Moment hierarchy for a compass-type model on the J₁–J₂ diamond lattice, K = (−1, −1, −0.5)

Spins 1/2 with Pauli matrices σ = (X, Y, Z) sit on the infinite J₁–J₂ diamond lattice. Its 3D cell has two sites (A1, A2), and A2(1,0,0) is A2 shifted by (1,0,0) cells. Each cell's 16 bonds form three symmetry classes:
class 1, K₁ = −1: x-bonds A1–A2, A1–A2(1,0,0), A1–A2(0,1,0), A1–A2(0,0,−1) (first neighbours, making a connected net)
class 2, K₂ = −1: x-bonds A1–A1(1,0,0), A1–A1(0,1,1), A2–A2(1,0,0), A2–A2(0,1,1) (second neighbours, making sheets)
class 3, K₃ = −0.5: y-bonds A1–A1(0,1,0), A1–A1(1,0,1), A2–A2(0,0,1), A2–A2(1,−1,0); z-bonds A1–A1(0,0,1), A1–A1(1,−1,0), A2–A2(0,1,0), A2–A2(1,0,1) (second neighbours, making separate nets)
H = Σ K σᵞᵢσᵞⱼ counts each bond once. Here γ is the bond's own axis. Bound the ground-state energy per site, e.

Bounds and proved ranges are rounded outwards (lower ends down, upper ends up). Gaps and percentages come from the printed numbers.

Let k₁, k₂, k₃ be the means of ⟨σᵞσᵞ⟩ over each class. Then e = −2k₁ − 2k₂ − 2k₃. A symmetry that permutes the bonds' axes permutes X, Y and Z with them, by a rotation that includes time reversal if the permutation is odd. Squares give a first bound. Products are symmetrized, so that anticommuting strings cancel, and a string outside H is bounded by ±1.
Call A1 site 0 and A2, A2(1,0,0), A2(0,1,0), A2(0,0,−1), A1(1,0,0), A1(−1,0,0), A1(0,1,1), A1(0,−1,−1), A1(0,1,0), A1(0,−1,0), A1(1,0,1), A1(−1,0,−1), A1(0,0,1), A1(0,0,−1), A1(1,−1,0), A1(−1,1,0) sites 1 to 16, with T₁ = X₀X₁+X₀X₂+X₀X₃+X₀X₄, T₂ = X₀X₅+X₀X₆+X₀X₇+X₀X₈ and T₃ = Y₀Y₉+Y₀Y₁₀+Y₀Y₁₁+Y₀Y₁₂+Z₀Z₁₃+Z₀Z₁₄+Z₀Z₁₅+Z₀Z₁₆. For V = −8.13 + T₁ + 0.95 T₂ + 0.44 T₃,
  0 ≤ V² = 66.0969 − 16.26 T₁ − 15.447 T₂ − 7.1544 T₃ + T₁² + 1.9 T₁T₂ + 0.88 T₁T₃ + 0.9025 T₂² + 0.836 T₂T₃ + 0.1936 T₃².
On average T₁ = 4k₁, T₂ = 4k₂, T₃ = 8k₃, T₁² ≤ 12 + 4k₂, T₁T₂ ≤ 12 + 4k₁, T₁T₃ = 0, T₂² ≤ 16, T₂T₃ = 0 and T₃² ≤ 32, so −57.44 k₁ − 57.788 k₂ − 57.2352 k₃ ≥ −121.5321.
Multiplying by 0.03461 gives e ≥ −4.20623 + R, with the remainder R = −0.01201 k₁ + 0.00005 k₂ − 0.01909 k₃ (rounded away from zero). Since k₁ ≤ 1, k₂ ≥ −1 and k₃ ≤ 1, R ≥ −0.03115. So e ≥ −4.2374.

Any state bounds e from above. These repeat a unit along the given cell vectors, perhaps with commuting or disjoint gates on top, so that interval arithmetic can evaluate them on the infinite lattice.
optimized unit | repeated by | e ≤
two unentangled spins | (1,0,0) (0,1,0) (0,0,1) | −4 + 10⁻⁶
two spins with 16 commuting gates exp(−iθSᶻSᶻ), one a bond, in local axes | (1,0,0) (0,1,0) (0,0,1) | −4.0311
one 16-site cluster | (2,−1,1) (1,1,0) (0,2,2) | −4.0102
one 12-site cluster joined by three 4-site gates | (2,−1,0) (1,0,2) (1,−2,0) | −4.0127

The matrix ⟨P†Q⟩ over any list of operators is positive semidefinite in every state. A ground state averaged over symmetries keeps its energy, so entries can be equated under translations and 16 point operations, and many vanish or coincide by spin symmetries and time reversal. Optimizing over the remaining entries, or moments, is a semidefinite program, whose dual certificate is verified in interval arithmetic. The list is centred on A1, with 1 included, and reach is the sum of an operator's sites' distances from the centre, in bonds. For example, with A1, A2, A1(1,0,0), A1(0,1,0) as sites 0 to 3, the matrix's real part includes
P \ Q | X₀ | X₁ | X₂ | iZ₀Y₃
X₀ | 1 | k₁ | k₂ | k₃
X₁ | k₁ | 1 | ⟨X₁X₂⟩ | 0
X₂ | k₂ | ⟨X₁X₂⟩ | 1 | 0
iZ₀Y₃ | k₃ | 0 | 0 | 1

rung | operators added (how many) | moments | e ≥ | relative gap to −4.0311 | uncertified k₁, k₂, k₃ | seconds
1 | X, Y, Z to reach 1 (51); H's own bond strings to reach 1 (16) | 25 | −4.1861 | 3.8% | 0.95, 0.95, 0.18 | <0.1
2 | X, Y, Z to reach 2 (249); H's own bond strings to reach 3 (214) | 793 | −4.1861 | 3.8% | 0.95, 0.95, 0.18 | 1
3 | other Pauli strings on bonds to reach 1 (128) | 1234 | −4.0354 | 0.11% | 0.99, 0.99, 0.04 | 2
4 | X, Y, Z to reach 3 (717); H's own bond strings to reach 4 (424); other Pauli strings on bonds to reach 2 (464) | 4260 | −4.0340 | 0.072% | 0.99, 0.99, 0.03 | 52

Starting from rung 3's −4.0354, each group of operators is either dropped or extended by one shell, and the extensions' gains were used to choose rung 4:
operators | e ≥ if dropped | next reach (how many) | moments | e ≥ if extended
X, Y, Z | −4.0464 | 3 (717) | 1451 | −4.0341
H's own bond strings | −4.0354 | 4 (424) | 2467 | −4.0354
other Pauli strings on bonds | −4.1861 | 2 (464) | 2630 | −4.0352
Dropping other Pauli strings on bonds costs most, 0.1507 or 3505% of that rung's gap. Of the extensions that were run, that of X, Y, Z gains most, 0.0013 or 30% of that rung's gap.

Rung 4 raises the −4.2374 worked out above to −4.0340, with a separate certificate that isn't printed. So −4.0340 ≤ e ≤ −4.0311, which is 0.0311 to 0.0340 below the unentangled state's −4. Minimizing and maximizing a mean under rung 3 and e ≤ −4.0311 bounds it too.
symmetry-averaged mean | rung 4, uncertified | best trial state | proved range
k₁ | 0.991 | 0.992 | 0.982 to 0.997
k₂ | 0.991 | 0.992 | 0.982 to 0.997
k₃ | 0.035 | 0.031 | 0.023 to 0.050

At other values of K₂, rung 3 and a state with commuting gates, its repeating unit and angles chosen afresh for each row, give these bounds, beside the rung's uncertified means:
K₂ | e ≥ | e ≤ | relative gap | k₁ | k₂ | k₃
−1.75 | −5.5256 | −5.5226 | 0.054% | 1.00 | 1.00 | 0.03
−1.5 | −5.0282 | −5.0249 | 0.066% | 0.99 | 0.99 | 0.03
−1.25 | −4.5314 | −4.5277 | 0.082% | 0.99 | 0.99 | 0.03
−0.75 | −3.5408 | −3.5355 | 0.15% | 0.99 | 0.99 | 0.04
−0.5 | −3.0482 | −3.0414 | 0.22% | 0.98 | 0.98 | 0.05
0 | −2.0795 | −2.0616 | 0.87% | 0.95 | 0.94 | 0.09